Three proposed lower bounds for three attracting masses, 1, 3 and 9

In the 3D continuum (ħ = 1), three particles with masses 1, 3 and 9 have
H = p₁²/2 + p₂²/6 + p₃²/18 − 3/r₁₂ − 5/r₁₃ − 2/r₂₃.
E is the bottom of the spectrum at zero total momentum.
Test these claims.
(a) E is concave in the inverse masses and couplings, so they may be replaced by their means, 13/27 and 10/3. Hall and Post's bound then gives E ≥ −(9/8)·(10/3)²/(13/27).
(b) With reduced masses 3/4, 0.9 and 9/4, no pair can lie below its own ground state, so E ≥ −27/8 − 45/4 − 9/2.
(c) Replace each −g/r by its tangent in r², −3g/(2d) + gr²/(2d³), with g/d³ = 4mᵢmⱼ. All six modes then have frequency √52, so E ≥ 3√52 − 1.5·(108^(1/3) + 900^(1/3) + 432^(1/3)).

Final and intermediate bounds are rounded outwards (lower ones down, upper ones up) unless marked otherwise, with their coefficients rounded in the safe direction. The gap comes from the printed bounds.

1. A trial state. Any state's mean energy bounds E from above. Put r₁₂ = x + y, r₁₃ = x + z, r₂₃ = y + z, with volume r₁₂r₁₃r₂₃ dx dy dz. For the weight exp(−αx − βy − γz), let Π = αβγ. In units of 1/Π³, the overlap (the integral of 1) is 2(α + β + γ)(αβ + αγ + βγ) − 4Π, and the integral of 1/r₁₂ is 2α²β² + (α + β + γ)Π. By parts, ψ = e^(−F) has ⟨p²⟩ = ⟨∇²F⟩/2. Take ψ = exp(−r₁₂ − 2r₁₃ − 5r₂₃/2).
ψ² has (α, β, γ) = (6, 7, 9), Π = 378 and overlap 2·22·159 − 4·378 = 5484. 1/r₁₂ gives 2·42² + 8316 = 11844, 1/r₁₃ gives 2·54² + 8316 = 14148 and 1/r₂₃ gives 2·63² + 8316 = 16254.
Then p₁² gives 11844 + 2·14148 = 40140, p₂² gives 11844 + (5/2)·16254 = 52479 and p₃² gives 2·14148 + (5/2)·16254 = 68931. The kinetic energy is (1/2)·40140 + (1/6)·52479 + (1/18)·68931 = 32646 and the net attraction is 3·11844 + 5·14148 + 2·16254 = 138780.
Multiplying the exponents by λ gives ⟨H⟩ ≤ 5.9530λ² − 25.306λ. At λ ≈ 2.125, E ≤ −25.306²/(4·5.9530) ≤ −26.89.

2. A bound that holds. Each of these momenta is conjugate to its pair's separation, and is squared using p₁ + p₂ + p₃ = 0:
k₁₂ = 0.6p₁ − 0.4p₂, k₁₂² = 0.6p₁² + 0.4p₂² − 0.24p₃²
k₁₃ = 0.8p₁ − p₃/5, k₁₃² = 0.8p₁² − 0.16p₂² + p₃²/5
k₂₃ = 3p₂/4 − p₃/4, k₂₃² = −3p₁²/16 + 3p₂²/4 + p₃²/4
The kinetic energy is at least 0.298k₁₂² + 0.438k₁₃² + 0.156k₂₃², term by term:
p₁²: 0.6·0.298 + 0.8·0.438 − (3/16)·0.156 ≤ 1/2
p₂²: 0.4·0.298 − 0.16·0.438 + (3/4)·0.156 ≤ 1/6
p₃²: −0.24·0.298 + 0.2·0.438 + (1/4)·0.156 ≤ 1/18
As ak² − g/r ≥ −g²/(4a), E ≥ −(9/0.298 + 25/0.438 + 4/0.156)/4 ≥ −28.23.

3. The claims.
(a) comes to −25.97 (rounded down), and is false: the trial state lies at least 0.92 below it. Concavity runs the other way: the symmetric system is the mean of the six relabellings of this one, so its energy is at least E.
(b) comes to −19.13 (rounded down), and is false: the trial state lies at least 7.76 below it. At zero total momentum the pairs' kinetic energies add up to the total only with the weights (mᵢ + mⱼ)/13, which are 4/13, 10/13 and 12/13.
(c) comes to −11.34 (rounded down), and is false: the trial state lies at least 15.55 below it. −1/r is concave in r², so its tangents lie above it, and the number is an upper bound.

Result: −28.23 ≤ E ≤ −26.89. The gap is 5.0% of the trial state's total binding, 26.89.